Order of two Bloch levels at k = (0, 1/2, 1/2) in a body-centred orthorhombic lattice with space group Immm

A particle in the infinite continuum has H = −∇² + V, with

V = 0.5 C₁ + 0.6 C₂
C₁ = cos y cos z
C₂ = cos x cos z

The coordinates are the phases bᵢ·r of the conventional cell's reciprocal basis, so ∇² = ∂x² + 0.75∂y² + 1.25∂z², with energies in units of ħ²b₁²/2m. Reciprocal vectors G = (h, j, l) have integer entries with h + j + l even, and |G|² = h² + 0.75j² + 1.25l².

At Bloch vector k = (0, 1/2, 1/2), sector A is even under (x, y, z) → (−x, y, z), and odd under (−x, −y, −z). Sector B is even under (−x, y, z) and (−x, −y, −z). Bound their lowest levels, E_A and E_B, and Δ = E_B − E_A.

Bounds are rounded outwards (lower ones down, upper ones up). Percentages, and bounds on Δ for this V, come from the printed numbers.

Term by term, V ≥ v = −(0.5×1 + 0.6×1) = −1.1.

Sector A has symmetrized waves of kinetic energy 0.5, 1.5, 2, …, of which ten are needed.

function | kinetic energy t | mean square
f₁ = sin(y/2 + z/2) | 0.5 | 1/2
f₂ = cos x sin(y/2 − z/2) | 1.5 | 1/4
f₃ = sin(3y/2 − z/2) | 2 | 1/2
f₄ = cos x sin(3y/2 + z/2) | 3 | 1/4
f₅ = sin(y/2 − 3z/2) | 3 | 1/2
f₆ = cos x sin(y/2 + 3z/2) | 4 | 1/4
f₇ = cos 2x sin(y/2 + z/2) | 4.5 | 1/4
f₈ = sin(3y/2 + 3z/2) | 4.5 | 1/2
f₉ = cos x sin(3y/2 − 3z/2) | 5.5 | 1/4
f₁₀ = cos 2x sin(y/2 − 3z/2) | 7 | 1/4

C₁f₁ = −(1/4) f₁ + (1/4) f₃ − (1/4) f₅ + (1/4) f₈
C₂f₁ = (1/2) f₂ + (1/2) f₆
Vf₁ = −0.125 f₁ + 0.3 f₂ + 0.125 f₃ − 0.125 f₅ + 0.3 f₆ + 0.125 f₈
C₁f₂ = −(1/4) f₂ + (1/4) f₄ − (1/4) f₆ + (1/4) f₉
C₂f₂ = (1/4) f₁ + (1/4) f₅ + (1/4) f₇ + (1/4) f₁₀
Vf₂ = 0.15 f₁ − 0.125 f₂ + 0.125 f₄ + 0.15 f₅ − 0.125 f₆ + 0.15 f₇ + 0.125 f₉ + 0.15 f₁₀

So f₁ has energy θ = 0.5 − 0.125 = 0.375, and squared couplings (after normalization) w₂ = 0.3²/2 = 0.045, w₃ = 0.125² = 0.015625, w₅ = 0.125² = 0.015625, w₆ = 0.3²/2 = 0.045 and w₈ = 0.125² = 0.015625. Orthogonal to f₁ and f₂, H ≥ t + v ≥ 2 − 1.1 = 0.9. So E = 0.264 is a lower bound if the Schur complement of H − E on f₁ and f₂ is nonnegative. Each other function lowers that by at most the product of its couplings over t + v − E, which leaves 1/2 × [[a, b], [b, c]], with
a = 0.111 − 0.015625/0.636 − 0.015625/1.636 − 0.045/2.636 − 0.015625/3.136 ≥ 0.0548
c = 0.5555 − 0.0303125/1.636 − 0.0078125/2.636 − 0.01125/3.136 − 0.0078125/4.136 − 0.01125/5.636 ≥ 0.5265
|b| = |0.15 + 0.01875/1.636 + 0.01875/2.636| ≤ 0.1686
As a > 0 and ac ≥ b², E_A ≥ 0.264. From above, f₁ + u f₂ has energy (0.375 + 0.3 u + 0.6875 u²)/(1 + 0.5 u²), and u = −0.29 gives E_A ≤ 0.332.

Sector B starts at t = 0.5, 1.5, 2, …, of which ten are needed.

function | t | mean square
g₁ = cos(y/2 + z/2) | 0.5 | 1/2
g₂ = cos x cos(y/2 − z/2) | 1.5 | 1/4
g₃ = cos(3y/2 − z/2) | 2 | 1/2
g₄ = cos x cos(3y/2 + z/2) | 3 | 1/4
g₅ = cos(y/2 − 3z/2) | 3 | 1/2
g₆ = cos x cos(y/2 + 3z/2) | 4 | 1/4
g₇ = cos 2x cos(y/2 + z/2) | 4.5 | 1/4
g₈ = cos(3y/2 + 3z/2) | 4.5 | 1/2
g₉ = cos x cos(3y/2 − 3z/2) | 5.5 | 1/4
g₁₀ = cos 2x cos(y/2 − 3z/2) | 7 | 1/4

C₁g₁ = (1/4) g₁ + (1/4) g₃ + (1/4) g₅ + (1/4) g₈
C₂g₁ = (1/2) g₂ + (1/2) g₆
Vg₁ = 0.125 g₁ + 0.3 g₂ + 0.125 g₃ + 0.125 g₅ + 0.3 g₆ + 0.125 g₈
C₁g₂ = (1/4) g₂ + (1/4) g₄ + (1/4) g₆ + (1/4) g₉
C₂g₂ = (1/4) g₁ + (1/4) g₅ + (1/4) g₇ + (1/4) g₁₀
Vg₂ = 0.15 g₁ + 0.125 g₂ + 0.125 g₄ + 0.15 g₅ + 0.125 g₆ + 0.15 g₇ + 0.125 g₉ + 0.15 g₁₀

Here θ = 0.5 + 0.125 = 0.625, and w₂ = 0.3²/2 = 0.045, w₃ = 0.125² = 0.015625, w₅ = 0.125² = 0.015625, w₆ = 0.3²/2 = 0.045 and w₈ = 0.125² = 0.015625. Keeping g₁ and g₂, with E = 0.516 below 2 − 1.1:
a = 0.109 − 0.015625/0.384 − 0.015625/1.384 − 0.045/2.384 − 0.015625/2.884 ≥ 0.0327
c = 0.5545 − 0.0303125/1.384 − 0.0078125/2.384 − 0.01125/2.884 − 0.0078125/3.884 − 0.01125/5.384 ≥ 0.5213
|b| = |0.15 − 0.01875/1.384 − 0.01875/2.384| ≤ 0.1286
As a > 0 and ac ≥ b², E_B ≥ 0.516. From above, g₁ + u g₂ has energy (0.625 + 0.3 u + 0.8125 u²)/(1 + 0.5 u²), and u = −0.29 gives E_B ≤ 0.582.

So far 0.184 ≤ Δ ≤ 0.318, which already puts A lower. Now let P project on a sector's n functions of least kinetic energy, listed above or not. Ritz's upper bound ignores the rest. Schur's lower bound keeps the couplings to them, but lowers V to −1.1 among them. Aronszajn's lowers W = V + 1.1 ≥ 0 to WP(PWP)⁻¹PW, and also bounds the second level, which Temple's inequality needs.

sector | n | Ritz (upper) | Schur | Aronszajn | Temple | (upper − best lower)/splitting | time
A | 1 | 0.38 | 0.14 | 0.17 | −0.30 | 80% | 5 ms
A | 3 | 0.323 | 0.276 | 0.280 | 0.220 | 16% | 5 ms
A | 8 | 0.29190 | 0.29094 | 0.29098 | 0.28741 | 0.35% | 5 ms
A | 19 | 0.291146 | 0.291096 | 0.291097 | 0.290726 | 0.019% | 5 ms
A | 44 | 0.29110199 | 0.29110185 | 0.29110185 | 0.29110001 | 5.3×10⁻⁵% | 8 ms
B | 1 | 0.63 | 0.25 | 0.28 | −1.91 | 133% | 4 ms
B | 3 | 0.572 | 0.545 | 0.546 | 0.506 | 9.9% | 4 ms
B | 8 | 0.55415 | 0.55334 | 0.55336 | 0.55065 | 0.30% | 5 ms
B | 19 | 0.553537 | 0.553505 | 0.553505 | 0.553262 | 0.012% | 5 ms
B | 44 | 0.55350857 | 0.55350849 | 0.55350849 | 0.55350746 | 3.0×10⁻⁵% | 8 ms

Hence 0.26240650 ≤ Δ ≤ 0.26240672, and A is lower. Among all the levels at this k (uncertified), E_A is band 1 and E_B is band 2.

First-order perturbation theory gives Δ = 0.25. Second order gives 0.375 − 0.045/1 − 0.015625/1.5 − 0.015625/2.5 − 0.045/3.5 − 0.015625/4 ≈ 0.2966 for A, which is provably too high, by about 2.1% of |Δ|. For B it gives 0.625 − 0.045/1 − 0.015625/1.5 − 0.015625/2.5 − 0.045/3.5 − 0.015625/4 ≈ 0.5466, which is provably too low, by about 2.6% of |Δ|.

By Hellmann–Feynman, ⟨C⟩ is a level's slope in that term's amplitude. The means in the converged states are uncertified, and the last column is proved.

term | mean in f₁ | in state A | in g₁ | in state B | Δ without the term
C₁ | −1/4 | −0.34 | 1/4 | 0.18 | [−0.000001, 0.000001]
C₂ | 0 | −0.21 | 0 | −0.17 | [0.249, 0.250]